The one-dimensional soft-Coulomb model of [He–He–H]⁺

Four electrons on a continuous line repel by w(r) = 1/√(r² + 1), in atomic units. Fixed nuclei of charges 2, 2 and 1 at x = −3.5, 0.5 and 3.5 attract each with v(x) = −2/√((x + 3.5)² + 1) − 2/√((x − 0.5)² + 1) − 1/√((x − 3.5)² + 1). E is the lowest singlet. Nuclear repulsion is not included.

Bounds, including those on v and orbital energies, are rounded outwards (lower ones down, upper ones up). Gaps come from the printed numbers.

Cutting the line at ±12 with Neumann conditions can only lower E, and v ≥ −0.458 outside. With one, two, three or four electrons out there, their repulsion dropped and the rest bounded as below, the energy is at least −5.584 − 0.458 = −6.042, −4.220 − 2 × 0.458 = −5.136, −2.338 − 3 × 0.458 = −3.712 or −4 × 0.458 = −1.832. So a lower bound for |x| < 12 holds on the whole line, up to −6.042.

At the nuclei, v(−3.5) = −2 − 2/√17 − 1/√50 = −2.626, v(0.5) = −2/√17 − 2 − 1/√10 = −2.801 and v(3.5) = −2/√50 − 2/√10 − 1 = −1.915. Inside the cuts, orbitals 1 to 6 have energies of at least −2.338, −2.142, −1.735, −1.474, −1.177, −0.914. Dropping w gives E ≥ −2 × 2.338 − 2 × 2.142 = −8.960.

A preliminary trial state gives E ≤ −6.49. Bazley's inequality w ≥ P[P(w + c)⁻¹P]⁻¹P − c holds for any projection P and shift c > 0. If P keeps the orbital products with energy under the cutoff −6.49 + 6c, all others stay at or above −6.49, and a finite matrix gives the bound. Projected singly, the pairs in the orbitals (1,1,2,2), even or odd under exchange, would trade means for harmonic means:
pair | number | ⟨w⟩ | 1/⟨1/(w + 0.02)⟩ − 0.02
(1,1) even | 1 | 0.685 | 0.577
(1,2) odd | 3 | 0.354 − 0.065 ≈ 0.289 | 0.261
(1,2) even | 1 | 0.354 + 0.065 ≈ 0.419 | 0.319
(2,2) even | 1 | 0.665 | 0.509
First order is about −8.960 + 0.685 + 3 × 0.289 + 0.419 + 0.665 ≈ −6.324. The cutoff −6.37 keeps 115 singlets and gives −6.519. The best trial state's main configurations in the first eight orbitals have these uncertified weights.
orbitals | energy | in that matrix's lowest state | in the best trial state
(1,1,2,2) | −2 × 2.338 − 2 × 2.142 = −8.960 | 0.7032 | 0.6912
(1,2,2,3) | −2.338 − 2 × 2.142 − 1.735 = −8.357 | 0.1634 | 0.1642
(1,1,2,4) | −2 × 2.338 − 2.142 − 1.474 = −8.292 | 0.0662 | 0.0676
(1,2,2,4) | −2.338 − 2 × 2.142 − 1.474 = −8.096 | 0.0232 | 0.0252
(1,1,2,3) | −2 × 2.338 − 2.142 − 1.735 = −8.553 | 0.0109 | 0.0128
(1,1,2,6) | −2 × 2.338 − 2.142 − 0.914 = −7.732 | 0.0070 | 0.0079
(1,2,2,5) | −2.338 − 2 × 2.142 − 1.177 = −7.799 | 0.0064 | 0.0068
all others | – | 0.0197 | 0.0243

Rayleigh–Ritz with walls at ±12 gives upper bounds, and gaps are relative to w's effect, 2.46.
c | cutoff | Neumann states | lower | upper | gap | time
0.02 | −6.37 | 115 | −6.519 | −6.500 | 0.77% | 40 ms
0.15 | −5.59 | 302 | −6.5098 | −6.5024 | 0.30% | 0.15 s
0.3 | −4.69 | 774 | −6.5065 | −6.5032 | 0.13% | 0.35 s
So −6.5065 ≤ E ≤ −6.5032. Removing electrons in turn (the least spin is lowest, by Lieb–Mattis) leaves [He–He–H]²⁺ in [−5.58280, −5.58211], costing 0.92040 to 0.92439, then [He–He–H]³⁺ in [−4.21993, −4.21992], costing 1.36218 to 1.36288, then [He–He–H]⁴⁺ in [−2.33788, −2.33787], costing 1.88204 to 1.88206.

Moving the three nuclei gives:
spacings | nuclear repulsion | that plus E
3, 2 | 2w(2) + 4w(3) + 2w(5) = 2.5516 | [−4.6814, −4.6780]
3.5, 2.5 | 2w(2.5) + 4w(3.5) + 2w(6) = 2.1705 | [−4.6598, −4.6566]
4, 3 | 2w(3) + 4w(4) + 2w(7) = 1.88544 | [−4.6211, −4.6177]
4.5, 3.5 | 2w(3.5) + 4w(4.5) + 2w(8) = 1.6652 | [−4.5851, −4.5794]
5.5, 4.5 | 2w(4.5) + 4w(5.5) + 2w(10) = 1.3484 | [−4.5306, −4.5239]
The total rises at each step outwards.